Magnetization steps of spins 1/2 on a Möbius ladder with 10 rungs

All 20 sites have spin s = 1/2. H = Σ J Sᵢ·Sⱼ over 30 bonds:
J = 2 on the path 1–2–…–20, 1–20
J = 1 on 1–11, 2–12, 3–13, 4–14, 5–15, 6–16, 7–17, 8–18, 9–19, 10–20
Bound the lowest energy E(S) of each total spin. With M the total Sᶻ, which M are provably the ground state's in H − hM?

Bounds on E(S) are rounded outwards (lower ones down, upper ones up), and the largest ε is rounded up. Gaps, steps and percentages come from the printed numbers.

The polarized state has E(10) = 20×0.5 + 10×0.25 = 12.5. A magnon Σ uᵢS⁻ᵢ lowers this by ε if εuᵢ = Σⱼ J sⱼ(uᵢ − uⱼ). Here Σⱼ J sⱼ is 2.5 on every site, which leads to ε(ε − 3)²(ε − 4)(ε² − 3ε + 1)²(ε² − 5ε + 5)²(ε⁴ − 12ε³ + 49ε² − 78ε + 41)² = 0. The largest ε is the top root of ε⁴ − 12ε³ + 49ε² − 78ε + 41, just under 4.9022 (2-fold). Magnons are bosons whose hard cores and SᶻSᶻ repulsion (J > 0) only raise the energy, so E(10 − k) ≥ 12.5 − 4.9022k, and ε is the saturation field.

For S = 3, split H − 4M into solvable pieces and their symmetry images, whose minima add up to a lower bound. S(A) sums the spins on the sites A, and a ⊗ b → c gives the sizes of two spins and of their sum. M′ is a piece's own M:
  1.5 S₁·S₂ − 1.5M′ is least at 1/2 ⊗ 1/2 → 0: 1.5×(−0.75) − 1.5×0 = −1.125 [20 images]
  0.5 S(1,10)·S(11,20) − 0.5M′ is least at 1 ⊗ 1 → 0: 0.5×(−2) − 0.5×0 = −1 [10 images]
Bonds in several pieces get their full J: 1.5 + 0.5 = 2 on 1–2; 2×0.5 = 1 on 1–11 (and bonds equivalent by symmetry). The pieces' fields total 2×1.5 + 2×0.5 = 4 on every site. The sum is −20×1.125 − 10×1 = −32.5, so at M = S, E(S) ≥ −32.5 + 4S.

A moment bound minimizes ⟨H⟩ requiring only ⟨O†O⟩ ≥ 0 for spin polynomials O of a given degree (at degree 3, scalars and vectors on connected sites), and that S² acts as S(S+1) in the moments used. From degree 2 it also uses two facts about a sector's lowest state: ⟨[H, Sᵢ·Sⱼ×Sₖ]⟩ = 0, and ⟨[O, [H, O]]⟩ ≥ 0 for O = Σ c Sᵢ·Sⱼ. At S = 3 the sizes are 10 (<0.1 s), 440 (2 s) and 968 (4 s) moments. Certified bounds on E(S), with the pieces retuned for each S:
S | multiplets | magnons ≥ | pieces ≥ | degree 1 ≥ | degree 2 ≥ | degree 3 ≥ | trial ≤
9 | 19 | 7.597 | 7.500 | −13.973 | 7.591 | 7.597 | 7.598
8 | 170 | 2.695 | 2.500 | −18.385 | 2.470 | 2.687 | 2.876
7 | 950 | −2.207 | −2.500 | −22.306 | −2.203 | −1.914 | −1.534
6 | 3705 | −7.109 | −7.500 | −25.738 | −6.496 | −6.107 | −5.571
5 | 10,659 | −12.011 | −12.500 | −28.679 | −10.303 | −9.873 | −9.198
4 | 23,256 | −16.914 | −16.500 | −31.130 | −13.525 | −13.135 | −12.359
3 | 38,760 | −21.816 | −20.500 | −33.091 | −16.086 | −15.769 | −14.995
2 | 48,450 | −26.718 | −22.500 | −34.562 | −17.959 | −17.679 | −16.999
1 | 41,990 | −31.620 | −22.500 | −35.542 | −19.076 | −18.836 | −18.393
0 | 16,796 | −36.522 | −22.500 | −36.032 | −19.513 | −19.334 | −19.212

Relative to the spectrum's width, about 12.5 + 19.212 = 31.712, the worst gaps to the trial energies are 55% for magnons (at S = 0), 17% for pieces (at S = 3), 68% for degree 1 (at S = 9), 3.7% for degree 2 (at S = 4) and 2.4% for degree 3 (at S = 4).

M = S is lowest wherever its trial energy − hS is below the lower bound − hS′ of every other spin S′. That proves these steps below saturation:
  M = 0 between h = 0 and −18.836 + 19.212 = 0.376
This, at M = 0, spans 7.7% of the saturation field. The table leaves M = 1, 2, 3, 4, 5, 6, 7, 8 and 9 undecided.